Diffusion coefficient of a two-lane exclusion process

Each site of an infinite chain is a rung, with no particle (0), one in the upper (U) or lower (L) lane, or both (2). Strings of adjacent sites change at these rates:
U0 ⇌ 0U: 1 both ways
UL ⇌ 02: 1/2 both ways
20 ⇌ LU: 1/2 both ways
2L ⇌ L2: 1/4 both ways
U ⇌ L: 2 forward, 4 back
In equilibrium the sites are independent, and 0, U, L, 2 have probabilities 1/3, 1/3, 1/6, 1/6. Particles are conserved, so there is no gap: if nothing else is conserved, hydrodynamics predicts that a wave of small wave number k relaxes at the rate Dk². Bound the Green–Kubo coefficient D.

Bounds are rounded outwards (lower ones down, upper ones up). Percentages come from the printed bounds, and the one after “at least” is rounded down.

The density is 5/6, and the particle number's variance per site is χ = 17/36. By the Varadhan–Spohn formula, Dχ is the infimum of ΣPc(d + δG)². The sum is over the forward moves, of probability P, rate c and particle displacement d, and δG is the change in any weighted count G of local patterns. G = 0 gives Dχ ≤ (1/9) + (1/18)(1/2) + (1/18)(1/2) + (1/36)(1/4) = 25/144, so D ≤ 25/68.

Upper bounds. Let N count a pattern, with * for any site. Scaling one count optimally removes b²/A, where b = ΣPc·d·δG and A = ΣPc·δG². For G = N(2U) − N(U2), the flux Pc splits by (d, δG), apart from (0, 0), as (0, −1): 5/54, (0, 1): 5/54, (1, −2): 1/324, (1, −1): 1/27, (1, 0): 37/324, (1, 1): 1/54, (1, 2): 1/1296. The distinct gains from a pattern of up to 2 sites that contains no 0, alone or less its mirror image:
G | b | A | D ≤
N(UL) | 1/144 | 421/1296 | 0.3674
N(U2) | 5/432 | 185/1296 | 0.3657
N(L2) | −1/216 | 325/2592 | 0.3673
N(LU) − N(UL) | −1/72 | 5/12 | 0.3667
N(2U) − N(U2) | −5/216 | 83/324 | 0.3633
N(2L) − N(L2) | 1/108 | 71/324 | 0.3669
Together, N(2U) − N(U2), N(LU) − N(UL) and N(2L) − N(L2) have A = [[166,−78,−127], [−78,270,87], [−127,87,142]]/648 and b = (−5/216, −1/72, 1/108). The weights −A⁻¹b = (0.184, 0.0587, 0.0864) remove b·A⁻¹b, and give D ≤ 0.3586.

Lower bounds. Take other reversible rates a, of either sign, on the same moves, such that forward minus backward rates in a window equal h(window less its last site) − h(window less its first). Then ΣPa·δG = 0 for every G, and Cauchy–Schwarz gives Dχ ≥ (ΣPad)²/Σ(Pa²/c).
With each rule padded to 2 sites (an odd extra site goes on the right), take a = 1 for U0→0U, 1 for UL→02, 1 for 20→LU, 1 for 2L→L2, and otherwise 0. Then h = [U] + [2], where brackets test a pattern. So Dχ ≥ (1/4)²/(4/9), and D ≥ 81/272.
With each rule padded to 3 sites (an odd extra site goes on the right), take a = 12 for U00→0U0, 12 for U0U→0UU, 12 for U0L→0UL, 12 for U02→0U2, 9 for UL0→020, 9 for ULU→02U, 9 for ULL→02L, 9 for UL2→022, 9 for 200→LU0, 9 for 20U→LUU, 9 for 20L→LUL, 9 for 202→LU2, 3 for 2L0→L20, 3 for 2LU→L2U, 3 for 2LL→L2L, 3 for 2L2→L22, 1 for 0UU→0LU, 1 for 0UL→0LL, 3 for 0U2→0L2, −1 for UU0→UL0, 2 for UU2→UL2, −1 for LU0→LL0, 2 for LU2→LL2, −3 for 2U0→2L0, −2 for 2UU→2LU, −2 for 2UL→2LL, and otherwise 0. Then h = 12[U*] − [UU] − [UL] − 3[U2] + 2[LU] + 2[LL] + 6[L2] + 9[2*]. So Dχ ≥ (29/12)²/(106/3), and D ≥ 0.3500.

Optimizing over all patterns, or all such rates, within a window:
sites | independent choices of a | D ≥ | D ≤ | seconds
2 | 1 | 0.2977 | 0.3586 | 0.01
3 | 3 | 0.3500 | 0.35791 | 0.05
4 | 15 | 0.3562 | 0.35783 | 0.9
5 | 59 | 0.35732 | – | 1

So 0.35732 ≤ D ≤ 0.35783, a width of 0.14% of the upper bound. The uncorrelated estimate G = 0 is too high by at least 2.7%. With the same rates at other densities (a on 4 sites, G on 3):
density | bound from G = 0 | D ≥ | D ≤
29/190 | 0.6101 | 0.6073 | 0.6077
11/28 | 0.5217 | 0.5143 | 0.5154
27/20 | 0.2150 | 0.2076 | 0.2085
189/110 | 0.1317 | 0.1292 | 0.1295